Two strictly correlated electrons in a dome-shaped dot with an exponential core

In the continuous plane, two electrons have a density ρ that is the sum of a part ∝ exp(−2r), holding 1.2, and a part ∝ (1 − r²/16)^(3/2) for r < 4, holding 0.8. Pairs at distance d repel with w = 1/d. V is the least mean repulsion of any plan, a joint distribution of the two positions with density ρ.

Bounds on the repulsion are rounded outwards (lower ones down, upper ones up). Gaps come from the printed numbers.

The distance is at most r₁ + r₂, with equality on opposite sides of the centre. Its mean is therefore at most ∫rρ ≈ 1.2·1 + 0.8·1.9635 = 2.7708, and as w is falling and convex, V ≥ w(∫rρ) ≥ 0.360. Placing the second electron at −r₁ gives V ≤ ∫ρ/(4r) ≤ 0.748. Convexity also makes it best to match small radii with large ones, since swapping partners brings two distances closer together whenever one pair has both larger radii. With N(r) the mean number within r, the optimal plan has N(r₁) = t and N(r₂) = 2 − t, for t uniform in (0, 1). The two radii meet at r = 1.20.

To bound its energy, cut t into K equal slices. Since w is convex, a pair's mean repulsion in a slice is at least w at its mean distance (Jensen), and at most the chord of w there, drawn across all distances that the positions' ranges allow (w at the least, if they are unbounded). For K = 5, with the chords from unrounded radii:
t | inner radius | outer radius | mean distance | repulsion ≥ | ≤
0 to 0.2 | 0 to 0.348 | 2.73 to ∞ | 0.2188 + 3.161 | 0.2958 | 0.3664
0.2 to 0.4 | 0.348 to 0.552 | 2.21 to 2.73 | 0.4512 + 2.456 | 0.3439 | 0.3494
0.4 to 0.6 | 0.552 to 0.751 | 1.81 to 2.21 | 0.6507 + 2.003 | 0.3768 | 0.3818
0.6 to 0.8 | 0.751 to 0.964 | 1.48 to 1.81 | 0.85573 + 1.6396 | 0.4007 | 0.4056
0.8 to 1 | 0.964 to 1.20 | 1.20 to 1.48 | 1.0806 + 1.3375 | 0.4135 | 0.4183

Averaging over the slices, with the last upper bound standing for V in gap/V:
K | V ≥ | V ≤ | gap/V | time
1 | 0.360 | 0.832 | 129% | <0.01 s
2 | 0.364 | 0.467 | 28% | <0.01 s
5 | 0.36614 | 0.38430 | 5.0% | 0.01 s
20 | 0.36656 | 0.36841 | 0.50% | 0.03 s
100 | 0.366625 | 0.366896 | 0.074% | 0.2 s
500 | 0.366646 | 0.366703 | 0.016% | 0.8 s

The dual certificate is the Kantorovich potential u, with u′(r) = w′(r + f), where f is the partner's radius, and u(∞) = 0. Then u(r₁) + u(r₂) − w(d) is greatest on the plan, where it equals 0.727, so V = ∫ρu − 0.727. Uncertified values:
r | N(r) | f | w(r + f) | u(r) | u(f)
0.066 | 0.010 | 3.74 | 0.263 | 0.724 | 0.266
0.15 | 0.047 | 3.37 | 0.284 | 0.718 | 0.294
0.29 | 0.149 | 2.899 | 0.314 | 0.705 | 0.336
0.45 | 0.298 | 2.454 | 0.344 | 0.688 | 0.384
0.6 | 0.449 | 2.10 | 0.370 | 0.668 | 0.429
0.75 | 0.599 | 1.811 | 0.390 | 0.647 | 0.471
0.91 | 0.751 | 1.555 | 0.406 | 0.621 | 0.512
1.1 | 0.917 | 1.31 | 0.415 | 0.589 | 0.553
1.3 | 1.074 | 1.11 | 0.415 | 0.555 | 0.587
1.6 | 1.277 | 0.879 | 0.403 | 0.504 | 0.626
2.2 | 1.595 | 0.556 | 0.363 | 0.416 | 0.674
2.9 | 1.851 | 0.28976 | 0.314 | 0.336 | 0.705